Tangent bounds for a 2D quantum dot with 3 spin-polarized electrons at coupling 1/4

In the 2D continuum and in oscillator units, 3 spin-polarized electrons have H = Σ (pᵢ² + rᵢ²)/2 + Σ 1/(4rᵢⱼ), with three pairs. Bound the lowest energy E.

Final and intermediate bounds are rounded outwards (lower ones down, upper ones up), with their coefficients rounded in the safe direction. Gaps come from the printed bounds.

1. No repulsion. The shells hold 1, 2, with two quanta in all, so E ≥ 2 + 3 = 5.

2. One tangent. 1/r is convex in r², so 1/r ≥ 3/(2d) − r²/(2d³) for any d > 0, which leaves a solvable oscillator. The sum of rᵢⱼ² is the particle number times the sum of squared distances from the centre of mass, so only the relative modes soften, to a frequency Ω. Here Ω² = 1 − 0.75/d³ and the constant is 1.125/d. Filling shells, the relative modes give at least 4Ω. At and near the optimized d:
d = 1.8: Ω = √(1 − 0.75/1.8³) ≥ 0.9334 and E ≥ 1 + 4·0.9334 + 1.125/1.8 = 5.3586
d = 2.05: Ω = √(1 − 0.75/2.05³) ≥ 0.9554 and E ≥ 1 + 4·0.9554 + 1.125/2.05 ≥ 5.3703
d = 2.6: Ω = √(1 − 0.75/2.6³) ≥ 0.9784 and E ≥ 1 + 4·0.9784 + 1.125/2.6 ≥ 5.3462

3. A determinant. Fill the unit oscillator's orbitals, labelled by right and left circular quanta: (0,0) (1,0) (0,1) for all spins parallel. The pair distribution follows from the form factors ⟨a|e^(ik·r)|b⟩, quoted without e^(−x/2), where x = k²/2. Each mode contributes the Laguerre polynomial Lₙ(y) on the diagonal, and the squared modulus (m!/n!)y^(n−m)[Lₘ^(n−m)(y)]² between m < n quanta, with y = x/2. The squared form factors between different orbitals are x/2 for (0,0)(1,0), (0,0)(0,1); x²/4 for (1,0)(0,1).
The diagonal form factors sum to 3 − x, whose square is 9 − 6x + x².
Exchange removes the sum of all squared moduli, 3 + x².
Halving the rest, Σ⟨e^(ik·rᵢⱼ)⟩ = (3 − 3x)e^(−x). By Fourier transformation, xʲe^(−x) adds to ⟨rˢ⟩ the Gaussian's value times (−s/2)(1 − s/2)…(j − 1 − s/2).
In Σ⟨1/rᵢⱼ⟩ the powers of x count as 1, 1/2 times √(π/2), which gives (3 − 3/2)·√(π/2) ≤ 1.8800.
No particle can lose a quantum, so the centre of mass is in its ground state, and the relative motion has the oscillator energy 2 + 2 = 4, half of it kinetic.

4. The upper bound. Stretching only the relative coordinates by t gives ⟨H⟩ ≤ 1 + 2/t² + 2t² + 0.47/t. At t = 1.03, E ≤ 5.4634.

Result: 5.3703 ≤ E ≤ 5.4634. The gap is 20.1% of the trial energy's rise above step 1, 0.4634. The trial state's pairs have an rms distance of 1.03·√(3·4/3) ≈ 2.06 and a mean 1/r of 0.608, where step 2's tangent at d = 2.05 credits them with 0.485.

The single tangent and the same determinant at other couplings, with gaps relative to the upper bound's rise above 5:
Coupling 0.05: 5.07482 ≤ 1 + 4·√(1 − 0.15/2³) + 0.225/2 ≤ E ≤ 1 + 2(1.006² + 1/1.006²) + 0.094/1.006 ≤ 5.09373, a gap of 20.2%
Coupling 0.15: 5.22343 ≤ 1 + 4·√(1 − 0.45/2.03³) + 0.675/2.03 ≤ E ≤ 1 + 2(1.02² + 1/1.02²) + 0.282/1.02 ≤ 5.27961, a gap of 20.1%
Coupling 0.375: 5.5529 ≤ 1 + 4·√(1 − 1.125/2.07³) + 1.6875/2.07 ≤ E ≤ 1 + 2(1.04² + 1/1.04²) + 0.705/1.04 ≤ 5.6902, a gap of 19.9%
Coupling 0.625: 5.9114 ≤ 1 + 4·√(1 − 1.875/2.1³) + 2.8125/2.1 ≤ E ≤ 1 + 2(1.07² + 1/1.07²) + 1.175/1.07 ≤ 6.1349, a gap of 19.7%
Coupling 1.25: 6.7763 ≤ 1 + 4·√(1 − 3.75/2.2³) + 5.625/2.2 ≤ E ≤ 1 + 2(1.14² + 1/1.14²) + 2.35/1.14 ≤ 7.1996, a gap of 19.2%

Second case. 3 spin-polarized electrons have H = Σ (pᵢ² + rᵢ²)/2 + Σ 2/rᵢⱼ, with three pairs.

1. No repulsion. As in the last case.

2. One tangent. Here Ω² = 1 − 6/d³ and the constant is 9/d. Filling shells, the relative modes give at least 4Ω. At and near the optimized d:
d = 2.1: Ω = √(1 − 6/2.1³) ≥ 0.5933 and E ≥ 1 + 4·0.5933 + 9/2.1 ≥ 7.658
d = 2.34: Ω = √(1 − 6/2.34³) ≥ 0.7291 and E ≥ 1 + 4·0.7291 + 9/2.34 ≥ 7.762
d = 2.9: Ω = √(1 − 6/2.9³) ≥ 0.8683 and E ≥ 1 + 4·0.8683 + 9/2.9 ≥ 7.576

3. A determinant. As in the last case.

4. The upper bound. Stretching only the relative coordinates by t gives ⟨H⟩ ≤ 1 + 2/t² + 2t² + 3.76/t. At t = 1.2, E ≤ 8.403.

Result: 7.762 ≤ E ≤ 8.403. The gap is 18.8% of the trial energy's rise above step 1, 3.403. The trial state's pairs have an rms distance of 1.2·√(3·4/3) ≈ 2.40 and a mean 1/r of 0.522, where step 2's tangent at d = 2.34 credits them with 0.416.

The single tangent and the same determinant at other couplings, with gaps relative to the upper bound's rise above 5:
Coupling 0.4: 5.5891 ≤ 1 + 4·√(1 − 1.2/2.07³) + 1.8/2.07 ≤ E ≤ 1 + 2(1.05² + 1/1.05²) + 0.752/1.05 ≤ 5.7353, a gap of 19.9%
Coupling 1.2: 6.7088 ≤ 1 + 4·√(1 − 3.6/2.2³) + 5.4/2.2 ≤ E ≤ 1 + 2(1.13² + 1/1.13²) + 2.256/1.13 ≤ 7.1166, a gap of 19.3%
Coupling 3: 9.004 ≤ 1 + 4·√(1 − 9/2.5³) + 13.5/2.5 ≤ E ≤ 1 + 2(1.3² + 1/1.3²) + 5.64/1.3 ≤ 9.902, a gap of 18.3%
Coupling 5: 11.293 ≤ 1 + 4·√(1 − 15/2.75³) + 22.5/2.75 ≤ E ≤ 1 + 2(1.45² + 1/1.45²) + 9.4/1.45 ≤ 12.640, a gap of 17.6%
Coupling 10: 16.268 ≤ 1 + 4·√(1 − 30/3.27³) + 45/3.27 ≤ E ≤ 1 + 2(1.74² + 1/1.74²) + 18.8/1.74 ≤ 18.521, a gap of 16.7%